Moment hierarchy for the spin-1/2 anisotropic XY model on a five-coordinated cubic net, J = (1, 1), η = −0.5

Spins 1/2 with Pauli matrices X, Y, Z sit on an infinite five-coordinated cubic net. Its 3D cell has six sites (A1 to A6), and A6(0,1,1) is A6 shifted by (0,1,1) cells. Each cell's 15 bonds form two symmetry classes:
class 1, J₁ = 1: A1–A3, A2–A4, A5–A6(0,1,1) (making dimers)
class 2, J₂ = 1: A1–A2, A1–A4(1,1,0), A1–A5(1,0,0), A1–A6(1,1,1), A2–A3, A2–A5, A2–A6, A3–A4(1,1,0), A3–A5(0,0,−1), A3–A6(0,1,0), A4–A5, A4–A6 (making a connected net)
H = Σ J (XᵢXⱼ + η YᵢYⱼ) counts each bond once, with η = −0.5. Bound the ground-state energy per site, e.

Bounds and proved ranges are rounded outwards (lower ends down, upper ends up). Gaps and percentages come from the printed numbers.

Let x₁, x₂ be the means of ⟨XX⟩ over each class and y₁, y₂ those of ⟨YY⟩ over each class. Then e = 0.5 x₁ + 2x₂ − 0.25 y₁ − y₂. Squares give a first bound. Products are symmetrized, so that anticommuting strings cancel, and a string outside H is bounded by ±1.
Call A1 site 0 and A3, A2, A5(1,0,0), A4(1,1,0), A6(1,1,1) sites 1 to 5, with T₁ = X₀X₁, T₂ = X₀X₂+X₀X₃+X₀X₄+X₀X₅, T₃ = Y₀Y₁ and T₄ = Y₀Y₂+Y₀Y₃+Y₀Y₄+Y₀Y₅. For V = 5.2 + 0.9 T₁ + T₂ − 0.6 T₃ − 0.5 T₄,
  0 ≤ V² = 27.04 + 9.36 T₁ + 10.4 T₂ − 6.24 T₃ − 5.2 T₄ + 0.81 T₁² + 1.8 T₁T₂ − 1.08 T₁T₃ − 0.9 T₁T₄ + T₂² − 1.2 T₂T₃ − T₂T₄ + 0.36 T₃² + 0.6 T₃T₄ + 0.25 T₄².
On average T₁ = x₁, T₂ = 4x₂, T₃ = y₁, T₄ = 4y₂, T₁² = 1, T₁T₂ ≤ 2 + 2x₂, T₁T₃ ≥ −1, T₁T₄ = 0, T₂² ≤ 14 + 2x₁, T₂T₃ = 0, T₂T₄ ≥ −4, T₃² = 1, T₃T₄ ≤ 2 + 2y₂ and T₄² ≤ 14 + 2y₁, so 11.36 x₁ + 45.2 x₂ − 5.74 y₁ − 19.6 y₂ ≥ −55.59.
Multiplying by 0.04401 gives e ≥ −2.44652 + R, with the remainder R = 0.00005 x₁ + 0.01075 x₂ + 0.00262 y₁ − 0.13741 y₂ (rounded away from zero). Since x₁ ≥ −1, x₂ ≥ −1, y₁ ≥ −1 and y₂ ≤ 1, R ≥ −0.15083. So e ≥ −2.5974.

Any state bounds e from above. These repeat a unit along the given cell vectors, perhaps with commuting or disjoint gates on top, so that interval arithmetic can evaluate them on the infinite lattice.
optimized unit | repeated by | e ≤
twelve unentangled spins | (1,1,0) (1,0,1) (0,1,1) | −1.5 + 10⁻⁶
twelve spins with 30 commuting gates exp(−iθSᶻSᶻ), one a bond, in local axes | (1,1,0) (1,0,1) (0,1,1) | −1.5758
one 14-site and one 10-site cluster | (2,2,0) (1,0,1) (0,1,1) | −1.5481
one 16-site and one 8-site cluster joined by six 4-site gates | (1,2,1) (1,0,1) (1,0,−1) | −1.5794

The matrix ⟨P†Q⟩ over any list of operators is positive semidefinite in every state. A ground state averaged over symmetries keeps its energy, so entries can be equated under translations and 24 point operations, and many vanish or coincide by spin symmetries and time reversal. Optimizing over the remaining entries, or moments, is a semidefinite program, whose dual certificate is verified in interval arithmetic. The list is centred on A1, with 1 included, and reach is the sum of an operator's sites' distances from the centre, in bonds. For example, with A1, A3, A2, A5(1,0,0) as sites 0 to 3, the matrix's real part includes
P \ Q | X₀ | X₁ | X₂ | iZ₀Y₂ | iZ₀Y₃
X₀ | 1 | x₁ | x₂ | y₂ | y₂
X₁ | x₁ | 1 | x₂ | 0 | 0
X₂ | x₂ | x₂ | 1 | −⟨Z₀Z₂⟩ | 0
iZ₀Y₂ | y₂ | 0 | −⟨Z₀Z₂⟩ | 1 | ⟨Y₂Y₃⟩
iZ₀Y₃ | y₂ | 0 | 0 | ⟨Y₂Y₃⟩ | 1

rung | operators added (how many) | moments | e ≥ | relative gap to −1.5794 | uncertified x₁, x₂, y₁, y₂ | seconds
1 | X, Y, Z to reach 1 (18); H's own bond strings to reach 1 (10) | 15 | −1.8268 | 16% | 0.09, −0.55, 0.55, 0.64 | <0.1
2 | X, Y, Z to reach 2 (57); H's own bond strings to reach 4 (58) | 277 | −1.8136 | 15% | 0.40, −0.64, 0.52, 0.61 | <0.1
3 | other Pauli strings on bonds to reach 2 (56) | 390 | −1.6631 | 5.3% | 0.44, −0.66, 0.41, 0.47 | 0.2
4 | products of spins two steps apart to reach 2 (180) | 1274 | −1.6298 | 3.2% | 0.47, −0.65, 0.41, 0.46 | 1
5 | three-spin products to reach 2 (270) | 1274 | −1.6108 | 2.0% | 0.61, −0.73, 0.32, 0.38 | 1
6 | other Pauli strings on bonds to reach 3 (154); products of spins two steps apart to reach 3 (306); three-spin products to reach 3 (675) | 3964 | −1.5972 | 1.1% | 0.74, −0.81, 0.24, 0.30 | 27
Three-spin products live on connected triples.

Starting from rung 5's −1.6108, each group of operators is either dropped or extended by one shell, and the extensions' gains were used to choose rung 6:
operators | e ≥ if dropped | next reach (how many) | moments | e ≥ if extended
X, Y, Z | −1.6108 | 3 (147) | 2686 | −1.6018
H's own bond strings | −1.6144 | 5 (132) | 2337 | −1.6076
other Pauli strings on bonds | −1.6130 | 3 (154) | 2128 | −1.6036
products of spins two steps apart | −1.6306 | 3 (306) | 2339 | −1.6061
three-spin products | −1.6298 | 3 (675) | 2526 | −1.5987
Dropping products of spins two steps apart costs most, 0.0198 or 63% of that rung's gap. Of the extensions that were run, that of three-spin products gains most, 0.0121 or 39% of that rung's gap. Adding other Pauli strings on bonds gained 0.1505 at first, but only 0.0022 of that is lost by dropping them now.

Rung 6 raises the −2.5974 worked out above to −1.5972, with a separate certificate that isn't printed. So −1.5972 ≤ e ≤ −1.5794, which is 0.0794 to 0.0972 below the unentangled state's −1.5. Diagonalizing 12 sites with periods (1,1,0) (1,0,1) (0,1,1) gives an uncertified −1.6130, which the lower bound rules out for the infinite lattice. Minimizing and maximizing a mean under rung 5 and e ≤ −1.5794 bounds it too.
symmetry-averaged mean | rung 6, uncertified | best trial state | proved range
x₁ | 0.738 | 0.923 | −0.016 to 0.959
x₂ | −0.806 | −0.936 | −0.964 to −0.337
y₁ | 0.238 | 0.098 | not run
y₂ | 0.295 | 0.145 | 0.109 to 0.742
XX on A1–A5 (2 steps) | 0.759 | not run | 0.171 to 0.955
XX on A1–A3(1,0,1) (2 steps) | 0.764 | not run | 0.200 to 0.956
XX on A1–A3(1,0,0) (3 steps) | −0.758 | not run | −0.976 to −0.014
XX on A1–A2(0,1,0) (3 steps) | 0.755 | not run | not run
XX on A1–A1(0,1,1) (4 steps) | 0.787 | not run | not run

At other values of η, rung 5 and a state with commuting gates, its repeating unit and angles chosen afresh for each row, give these bounds, beside the rung's uncertified means:
η | e ≥ | e ≤ | relative gap | x₁ | x₂ | y₁ | y₂ | XX on A1–A5
−1.1 | −2.8848 | −2.8728 | 0.42% | −0.08 | −0.12 | 0.95 | 0.95 | 0.02
−0.9 | −2.4157 | −2.3952 | 0.86% | −0.09 | −0.15 | 0.92 | 0.92 | 0.04
−0.7 | −1.9683 | −1.9274 | 2.1% | −0.07 | −0.22 | 0.84 | 0.86 | 0.08
−0.3 | −1.5288 | −1.5267 | 0.14% | 0.97 | −0.97 | 0.06 | 0.09 | 0.97
−0.1 | −1.5029 | −1.5028 | 0.0067% | 1.00 | −1.00 | 0.01 | 0.03 | 1.00
0.3 | −1.5246 | −1.5234 | 0.079% | 0.98 | −0.98 | −0.03 | −0.08 | 0.98